Cutting a C₁₃H₁₃ cation with one hexagon into fragments: lower bounds in the Hubbard model

The neutral parent is C₁₃H₁₃, with the SMILES [CH2]C(=C)C(=C)C=C1C=CC(=C)C=C1. Its 13 carbons, numbered in that order, have one π orbital each, and the 13 bonds are 1–2–3, 4–5, 6–7–8–9–10–11, 12–13, 2–4, 4–6, 7–13 and 10–12. The Hamiltonian is H = −t Σ hᵢⱼ + U Σ nᵢ↑nᵢ↓, where hᵢⱼ = Σσ (c†ᵢσ cⱼσ + h.c.) hops along a bond. Here t = 1 and U = 12, so energies are in units of t.

We bound E₀, the lowest energy of this finite lattice model with 12 π electrons, using interacting pieces of at most six atoms.

Bounds are rounded outwards (lower ones down, upper ones up, after a tiny safety margin that can shift even round values). Gaps and percentages come from the printed numbers.

From above, the best determinant found, with Sᶻ = 1, gives −3.344 and a matrix-product state of bond dimension 200 gives E₀ ≤ −4.703, with a hopping energy of −7.06. For a lower bound, put xᵢ = nᵢ − 1 and qᵢ = xᵢ²/2. Since Σxᵢ = −1, the on-site terms equal 12Σqᵢ − 6, and any multiple μ(Σxᵢ + 1) can be subtracted. If H is cut into pieces, E₀ is at least the sum of their lowest eigenvalues, each taken over all electron numbers N and spins S (Anderson's bound).

Start with the bonds. Each term is shared equally among those of the 13 pieces that contain it. Here μ = −5.4, which leaves a constant of −0.6. Like pieces share a row.

piece | how many | N, S | energy ≥
−h₁₂ + 12q₁ + 4q₂ + 5.4x₁ + 1.8x₂ | 4 | 1, 1/2 | −0.620
−h₂₄ + 4(q₂ + q₄) + 1.8(x₂ + x₄) | 1 | 2, 0 | −0.829
−h₄₆ + 4q₄ + 6q₆ + 1.8x₄ + 2.7x₆ | 6 | 1, 1/2 | −0.752
−h₈₉ + 6(q₈ + q₉) + 2.7(x₈ + x₉) | 2 | 1, 1/2 | −0.701

So E₀ ≥ −0.6 − 4×0.620 − 0.829 − 6×0.752 − 2×0.701 = −9.823. The pieces' ground states disagree: ⟨q₂⟩ is 0.073 in {2, 4} but 0.299 in {2, 3} (the symmetry-averaged trial state has 0.039). Moving a little of a term to the piece where it contributes the higher energy raises the sum.

The next table tunes the shares, then adds a free-electron piece that spans the whole graph (its minimum is −Σ|one-electron levels|), and then lets overlapping pieces trade terms Sᵢ·Sⱼ, xᵢxⱼ and longer hops that cancel in the sum. Each entry has its own tuned μ. A piece that lies inside a larger one is dropped. A linking piece is a bond that those rings miss, with its neighbours if that makes at most six.

pieces | how many | atoms in each | equal | tuned | free piece | trades | gap/hopping energy | seconds
bonds | 13 | 2 | −9.365 | −9.300 | −9.256 | −9.256 | 64% | 2.1
stars (an atom and its neighbours) | 9 | 3–4 | −6.206 | −5.559 | −5.559 | −5.554 | 12% | 5.2
connected triples | 17 | 3 | −6.901 | −6.360 | −6.360 | −6.354 | 23% | 5.4
hexagons with linking pieces | 5 | 4–6 | −5.915 | −5.131 | −5.131 | −5.084 | 5.4% | 24
connected sets of four | 22 | 4 | −6.429 | −5.458 | −5.458 | −5.403 | 9.9% | 19
bonds with all their neighbours | 9 | 4–6 | −5.841 | −5.130 | −5.130 | −5.089 | 5.5% | 19

For the hexagons with linking pieces, the three steps remove 65%, 0% and 4% of the equal shares' gap.

Here is a whole certificate on the bonds with all their neighbours, with the shares from the column “tuned” rounded. Here μ = −4.3, which leaves a constant of −1.7. Three pieces are left with no terms. Copies are images under the symmetries of H. A piece's slack is its mean in the symmetry-averaged trial state less its bound.

piece | copies | N, S | energy ≥ | slack
−(h₁₂ + h₂₃) − 0.95h₂₄ − 0.85h₄₅ − 0.8h₄₆ + 12(q₁ + q₃) + 11.8q₂ + 10q₄ + 9.85q₅ + 5q₆ + 4.3(x₁ + x₃) + 4.25x₂ + 3.6x₄ + 3.5x₅ + 1.9x₆ | 1 | 6, 0 | −1.100 | 0.058
−0.05h₂₄ − 0.15h₄₅ − 0.2h₄₆ − 0.1h₆₇ + 0.2q₂ + 2q₄ + 2.15q₅ + 1.9q₆ + 0.6q₇ + 0.05x₂ + 0.7(x₄ + x₆) + 0.8x₅ + 0.2x₇ | 1 | 5, 1/2 | −0.125 | 0.038
−0.45(h₆₇ + h₈₉) − 0.65h₇₈ − 0.35h₇,₁₃ + 2.55q₆ + 5.7q₇ + 6.45q₈ + 3.15q₉ + 1.75q₁₃ + 0.85x₆ + 2.05x₇ + 2.25x₈ + 1.25x₉ + 0.5x₁₃ | 2 | 4, 0 | −0.559 | 0.101
−0.55h₈₉ − 0.65h₉,₁₀ − 0.5h₁₀,₁₁ − 0.35h₁₀,₁₂ + 3.8q₈ + 7.05q₉ + 6(q₁₀ + q₁₁) + 1.8q₁₂ + 1.55x₈ + 2.5x₉ + 2.15(x₁₀ + x₁₁) + 0.55x₁₂ | 2 | 5, 1/2 | −0.557 | 0.078

So E₀ ≥ −1.7 − 1.100 − 0.125 − 2×0.559 − 2×0.557 = −5.157. The slacks of all copies add up to 0.454, which is this certificate's gap, and 44% of that lies in the piece on {6, 7, 8, 9, 13} and its image. The best entry in the table of all the cuts gives −5.084 ≤ E₀ ≤ −4.703.